Handy–Bessis bounds for the potential 1/r + 2r + r² (two dimensions, ℓ = 0)

A particle in two dimensions has H = ½p² + V(r), with V = 1/r + 2r + r² and ħ = m = 1. Its angular momentum is ℓ = 0. Bound the lowest level of this sector, E₀.

Bounds, including derived ones, are rounded outwards (lower ones down, upper ones up). Widths and widening factors come from the printed numbers.

The reduced radial function u obeys −0.5u″ + Uu = Eu, with U = −0.125r⁻² + r⁻¹ + 2r + r², and vanishes at the origin like √r. The lowest state has no node, so μₜ = ∫rᵗ Gu dr, with G = √r, are the moments of a positive measure. For a test function Gh, (H − E)Gh = GR with
  R = −0.5h″ − 0.5r⁻¹h′ + (r² + 2r + r⁻¹ − E)h.
At E = E₀, ∫GRu dr = 0. Taking h = rᵗ gives
  μₜ₊₂ + 2μₜ₊₁ − Eμₜ + μₜ₋₁ − 0.5t²μₜ₋₂ = 0
With μ₀ = 1, in terms of E, μ₁ and μ₋₁,
  μ₂ = E − 2μ₁ − μ₋₁
  μ₃ = −1 − 2E + 4μ₁ + Eμ₁ + 2.5μ₋₁
  μ₄ = 4 + 4E + E² − 9μ₁ − 4Eμ₁ − 5μ₋₁ − Eμ₋₁
  μ₅ = −8 − 10E − 4E² + 24.5μ₁ + 12Eμ₁ + E²μ₁ + 11μ₋₁ + 4.5Eμ₋₁

Their Hankel matrix must be positive, also when weighted by r⁻¹. For instance,
  μ₂ − μ₁² = E − 2μ₁ − μ₋₁ − μ₁² ≥ 0
  μ₁μ₃ − μ₂² = −E² − μ₁ + 2Eμ₁ + 2Eμ₋₁ + Eμ₁² − 1.5μ₁μ₋₁ − μ₋₁² ≥ 0
Where that fails, some h has R > 0, which the integral above forbids at E₀. At E = 3.3,
  h = r² − 10r + 50
  h′ = 2r − 10
  h″ = 2
  R = r⁴ − 8r³ + 26.7r² + 134r − 177 + 55r⁻¹
R is positive for r > 0, with minimum 3.1 at r ≈ 0.590. As h > 0 too, the local energy E + R/h exceeds E, and E₀ > 3.3 (Barta).
At E = 5.4,
  h = r⁴ − 7r³ + 16r² − 11r − 1.7
  h′ = 4r³ − 21r² + 32r − 11
  h″ = 12r² − 42r + 32
  R = r⁶ − 5r⁵ − 3.4r⁴ + 59.8r³ − 125.1r² + 103.5r − 33.82 + 3.8r⁻¹
R is positive for r > 0, with minimum 0.17 at r ≈ 1.29. Here h changes sign at r ≈ 1.79. Kept only where h < 0, so that hR < 0, the test function is a trial state of energy below E, so E₀ < 5.4.
The table has the best bounds found as more moments are used, each with an exactly checked h. Diagonalization guides the search for E. The interval's width is relative to the first excitation energy in this sector, E₁ − E₀ ≈ 3.45.

moments up to | matrix size | E₀ | width | seconds
r² | 2 | ≥ 3.2 | — | 0.02
r⁴ | 3 | ≥ 3.7 | — | 0.02
r⁶ | 4 | [4.3, 5.25] | 0.28 | 0.02
r⁸ | 5 | [4.75, 5.22] | 0.14 | 0.04
r¹⁰ | 6 | [4.802, 4.870] | 0.020 | 0.05
r¹² | 7 | [4.827, 4.8390] | 0.0035 | 0.07
r¹⁴ | 8 | [4.8360, 4.8390] | 8.7×10⁻⁴ | 0.06
r¹⁶ | 9 | [4.83668, 4.83698] | 8.7×10⁻⁵ | 0.07
r²⁰ | 11 | [4.8368300, 4.836841] | 3.2×10⁻⁶ | 0.1
r²⁴ | 13 | [4.83683297, 4.83683317] | 5.8×10⁻⁸ | 0.1

With moments up to r¹⁰: leaving out the matrix weighted by r⁻¹ widens the interval to [4.64, 7.7], by a factor of 45. Any positive factor may multiply both the measure and the test function, which changes the recursion. With moments up to r¹⁰, and factors scaled to the diagonalized state's size:

factor | E₀ | width
exp(−0.5r) | [4.798, 4.846] | 0.014
exp(−r) | [4.826, 4.846] | 0.0058
exp(−3r) | [4.828, 4.8381] | 0.0029
exp(−0.3r²) | [4.829, 4.8387] | 0.0028
exp(−0.7r²) | [4.83675, 4.836870] | 3.5×10⁻⁵
exp(−1.6r²) | ≤ 4.8408 | —

With the factor exp(−0.7r²),
  R = −0.5h″ + (1.4r − 0.5r⁻¹)h′ + (0.02r² + 2r + 1.4 + r⁻¹ − E)h
  0.02μₜ₊₂ + 2μₜ₊₁ + [1.4(t + 1) − E]μₜ + μₜ₋₁ − 0.5t²μₜ₋₂ = 0
At E = 4.8,
  h = r⁴ − 20r² + 37.2r + 18.7
  h′ = 4r³ − 40r + 37.2
  h″ = 12r² − 40
  R = 0.02r⁶ + 2r⁵ + 1.8r⁴ − 38.256r³ + 78.774r² − 57r + 13.62 + 0.1r⁻¹
R is positive for r > 0, with minimum 0.051 at r ≈ 0.635. Also h > 0, so E₀ > 4.8.
At E = 4.9,
  h = r⁴ − 30r³ + 400r² − 710r − 316
  h′ = 4r³ − 90r² + 800r − 710
  h″ = 12r² − 180r + 800
  R = 0.02r⁶ + 1.4r⁵ − 49.9r⁴ + 765.8r³ − 1744.32r² + 1394r − 404 + 39r⁻¹
R is positive for r > 0, with minimum 1.4 at r ≈ 1.04. Here h changes sign at r ≈ 2.53, so E₀ < 4.9.

moments up to | E₀ with this factor | width | seconds
r² | ≥ 4.2 | — | 0.02
r⁴ | [4.2, 4.93] | 0.21 | 0.03
r⁶ | [4.814, 4.885] | 0.021 | 0.04
r⁸ | [4.83658, 4.8405] | 0.0011 | 0.04
r¹⁰ | [4.83675, 4.836870] | 3.5×10⁻⁵ | 0.04
r¹² | [4.836825, 4.8368346] | 2.8×10⁻⁶ | 0.05
r¹⁴ | [4.83683295, 4.83683317] | 6.4×10⁻⁸ | 0.06

Together, these bounds put E₀ in [4.83683297, 4.83683317].

Let E* be the lowest level for ℓ = 1. With test functions r^(3/2) exp(−0.7r²) h,
  R = −0.5h″ + (1.4r − 1.5r⁻¹)h′ + (0.02r² + 2r + 2.8 + r⁻¹ − E)h
  0.02μₜ₊₂ + 2μₜ₊₁ + [1.4(t + 2) − E]μₜ + μₜ₋₁ − 0.5t(t + 2)μₜ₋₂ = 0
  μ₂ = −140 + 50E − 100μ₁ − 50μ₋₁
  μ₃ = 13950 − 5000E + 9790μ₁ + 50Eμ₁ + 5075μ₋₁
  μ₄ = −1355600 + 479000E + 2500E² − 951050μ₁ − 10000Eμ₁ − 493500μ₋₁ − 2500Eμ₋₁
At E = 6.04,
  h = r⁴ + 400r³ − 1800r² + 1670r + 2660
  h′ = 4r³ + 1200r² − 3600r + 1670
  h″ = 12r² + 2400r − 3600
  R = 0.02r⁶ + 10r⁵ + 766.36r⁴ − 3181.6r³ + 4573.2r² − 2552.8r + 251.6 + 155r⁻¹
R is positive for r > 0, with minimum 17 at r ≈ 1.31. Also h > 0, so E* > 6.04.
At E = 6.07,
  h = r⁴ − 10r³ + 34.1r² − 30.6r − 39.8
  h′ = 4r³ − 30r² + 68.2r − 30.6
  h″ = 12r² − 60r + 68.2
  R = 0.02r⁶ + 1.8r⁵ − 16.988r⁴ + 59.288r³ − 100.023r² + 86.722r − 36.854 + 6.1r⁻¹
R is positive for r > 0, with minimum 0.023 at r ≈ 1.17. Here h changes sign at r ≈ 4.03, so E* < 6.07.
Moments up to r¹⁴ put E* in [6.06510787, 6.06510798], and E* − E₀ in [1.22827470, 1.22827501].